Bounds from closed walks for the Hubbard model on a branched chain with four sites per cell at n = 1

Spin-½ electrons move on an infinite one-dimensional lattice with sites A, B, C and D in each cell. Each cell's bonds, with the far end's cell offset in brackets, are of three types:
  α: A–C, with t = 1
  β: C–C(1), with t = 1
  γ: A–B, A–D, with t = 2
Coordination numbers are 3 for A and C, and 1 for B and D.

  H = −Σ_bonds t T_ij + Σ_sites U d_i,

with T_ij = Σ_σ (c†_iσ c_jσ + h.c.), n_i = n_i↑ + n_i↓ and d_i = n_i↑ n_i↓. Here U = 10. There is n = 1 electron per site, and e is the ground-state energy per site. What do closed walks prove about e and ⟨d⟩?

Bounds are rounded outwards (lower ones down, upper ones up). Gaps come from the printed bounds, as does the percentage after “at least”, which is rounded down.

The Langer–Mattis bound. The lattice is bipartite, so averaging over particle–hole conjugation makes every ⟨n_iσ⟩ = ½. Then b_iσ = (2n_i,−σ − 1)c_iσ has {b, b†} = 1 and ⟨{c, b†}⟩ = 0, so c and b obey Pauli's principle as two orbitals would. Since d = (c†b + b†c)/4 + n_σ/2, H is quadratic in them apart from U/4 per site, and a level ε of the hopping matrix gives the block [[ε, 1.25], [1.25, 0]] for each spin. Filling the negative levels gives
  e ≥ 2.5 − avg √(ε² + 6.25),
where avg is the mean over that matrix's spectrum. The Fermi sea in a staggered magnetic field ±Δ has ⟨d_i⟩ = ¼ − m_i², m_i being its staggered shift of ⟨n_i↑⟩. With |U|m² ≥ 2Δm − Δ²/|U|,
  e ≤ 2.5 + Δ²/10 − avg √(ε² + Δ²).

At wave number k the levels solve ε⁴ + (2 cos k)ε³ − 9ε² − (16 cos k)ε = 0. Let w count the walks of j steps to each site, weighted by the product of their t. Then Σw², averaged over the start, is M_2j = avg ε^2j.
  From A, by j:
    1: 2 on B, D; 1 on C. Σw² = 9.
    2: 9 on A; 1 on C(−1), C(1). Σw² = 83.
    3: 18 on B, D; 11 on C; 1 on C(−2), A(−1), A(1), C(2). Σw² = 773.
    4: 83 on A; 13 on C(−1), C(1); 2 on B(−1), D(−1), B(1), D(1); 1 on C(−3), A(−2), A(2), C(3). Σw² = 7247.
    5: 166 on B, D; 109 on C; 21 on A(−1), A(1); 15 on C(−2), C(2); 2 on B(−2), D(−2), B(2), D(2); 1 on C(−4), A(−3), A(3), C(4). Σw² = 68345.
    6: 773 on A; 145 on C(−1), C(1); 42 on B(−1), D(−1), B(1), D(1); 23 on A(−2), A(2); 17 on C(−3), C(3); 2 on B(−3), D(−3), B(3), D(3); 1 on C(−5), A(−4), A(4), C(5). Σw² = 648291.
  From B (and likewise D), by j:
    1: 2 on A. Σw² = 4.
    2: 4 on B, D; 2 on C. Σw² = 36.
    3: 18 on A; 2 on C(−1), C(1). Σw² = 332.
    4: 36 on B, D; 22 on C; 2 on C(−2), A(−1), A(1), C(2). Σw² = 3092.
    5: 166 on A; 26 on C(−1), C(1); 4 on B(−1), D(−1), B(1), D(1); 2 on C(−3), A(−2), A(2), C(3). Σw² = 28988.
    6: 332 on B, D; 218 on C; 42 on A(−1), A(1); 30 on C(−2), C(2); 4 on B(−2), D(−2), B(2), D(2); 2 on C(−4), A(−3), A(3), C(4). Σw² = 273380.
  From C, by j:
    1: 1 on C(−1), A, C(1). Σw² = 3.
    2: 3 on C; 2 on B, D; 1 on C(−2), A(−1), A(1), C(2). Σw² = 21.
    3: 11 on A; 5 on C(−1), C(1); 2 on B(−1), D(−1), B(1), D(1); 1 on C(−3), A(−2), A(2), C(3). Σw² = 191.
    4: 22 on B, D; 21 on C; 13 on A(−1), A(1); 7 on C(−2), C(2); 2 on B(−2), D(−2), B(2), D(2); 1 on C(−4), A(−3), A(3), C(4). Σw² = 1865.
    5: 109 on A; 41 on C(−1), C(1); 26 on B(−1), D(−1), B(1), D(1); 15 on A(−2), A(2); 9 on C(−3), C(3); 2 on B(−3), D(−3), B(3), D(3); 1 on C(−5), A(−4), A(4), C(5). Σw² = 18579.
Carried on to j = 6, this gives M_2 = (9 + 2 × 4 + 3)/4 = 5, M_4 = (83 + 2 × 36 + 21)/4 = 44, M_6 = (773 + 2 × 332 + 191)/4 = 407, M_8 = (7247 + 2 × 3092 + 1865)/4 = 3824, M_10 = 36225 and M_12 = 345380.

In x = ε², the square root has negative even derivatives and positive odd ones. So Gauss's quadrature overestimates its mean, and Radau's, with an extra node at x = 0, underestimates it.
  One Gauss node, at M_2: e ≥ 2.5 − √(5 + 6.25) ≥ −0.8542.
  One Radau node, at M_4/M_2 = 8.8 with weight M_2²/M_4 = 25/44, and Δ = 4.5: 2.5 + 2.025 − (19/44) × 4.5 − (25/44)√(8.8 + 20.25) gives e ≤ −0.4805.
More nodes are zeros of the orthogonal polynomials P_(j+1) = εP_j − a_j P_(j−1), with a_j = 5, 3.8, 99/95, 1505/627, 8892/3311, 132088/24381. Each sum is of weight × square root, and its bound is certified from unrounded values.
  Gauss, to M_6: 19x² − 187x + 99 = 0 at 0.56144 and 9.28067; 0.49095 × 2.60987 + 0.50905 × 3.94090 ≈ 3.28743, so e ≥ −0.7875.
  Radau, to M_8, Δ = 4.5: 33x² − 404x + 869 = 0 at 2.78416 and 9.45826; 0.34637 × 4.50000 + 0.17713 × 4.79939 + 0.47650 × 5.45053 ≈ 5.00596, so e ≤ −0.4809.
  Gauss, to M_10: 903x³ − 13480x² + 47647x − 12636 = 0 at 0.28825, 5.07591 and 9.56385; 0.43565 × 2.55700 + 0.11652 × 3.36540 + 0.44783 × 3.97666 ≈ 3.28696, so e ≥ −0.7870.
  Radau, to M_12, Δ = 4.5: 243x³ − 4944x² + 28939x − 38068 = 0 at 1.84340, 8.47645 and 10.02583; 0.31544 × 4.50000 + 0.17808 × 4.70036 + 0.26216 × 5.35971 + 0.24432 × 5.50235 ≈ 5.00596, so e ≤ −0.4809.
Walks of 16, 24 or 32 steps give −0.7870 ≤ e ≤ −0.4809, in <0.1 s. By Radau's rule the lower formula is at most −0.7869.

Anderson's bound instead spreads one cell of H − μN over equivalent terms of an operator h on the sites C0 A1 B1 C1 D1 C2, numbered from 1, and takes its lowest level over all particle numbers. Sites are named by position, so B1 is site B of cell 1. The best weights, at μ = 5, round to
  h = −T_24 − (T_14 + T_46)/2 − 4(T_23 + T_25)/2 + 10 d_2 + 20(d_3 + d_5)/2 + 0.78(d_1 + d_6)/2 + 9.22 d_4 − 5 n_2 − 10(n_3 + n_5)/2 − 0.39(n_1 + n_6)/2 − 4.61 n_4.
With 0, 1, 2, … electrons the lowest levels are about 0.00, −7.98, −14.22, −18.74, −21.97, −22.42, −22.579, −22.42, −21.97, −18.74, −14.22, −7.98, 0.00. The proved minimum gives e ≥ [−22.5793 + 5 × 4]/4 ≥ −0.6449.
Below, U varies, and the best bounds' gap is relative to |upper bound|.
U | Langer–Mattis | cluster | upper bound | gap
2.5 | −1.4091 | −1.3656 | −1.2529 | 9.0%
5 | −1.1355 | −1.0312 | −0.8585 | 20%
10 | −0.7870 | −0.6449 | −0.4809 | 34%
20 | −0.4627 | −0.3484 | −0.2475 | 41%
40 | −0.2448 | −0.1776 | −0.1246 | 43%
The cluster is better in every row. At large U the two formulas tend to −10/|U| and −5/|U|.

At U = 10, a matrix-product state of bond dimension 100 improves the upper bound to −0.6226, so at least 46% of the gap between the two 32-step bounds lies on the upper side. Thus −0.6449 ≤ e ≤ −0.6226. The lower bound comes from the cluster, as worked above. Since e is concave in U with slope ⟨d⟩, the chord to U = 20 gives ⟨d⟩ ≥ (−0.3484 + 0.6226)/10 ≥ 0.027, and that to U = 5 gives ⟨d⟩ ≤ (−0.6226 + 1.0312)/5 ≤ 0.082. Uncertified, the lower formula's slope is 0.051, and the best trial state has 0.049.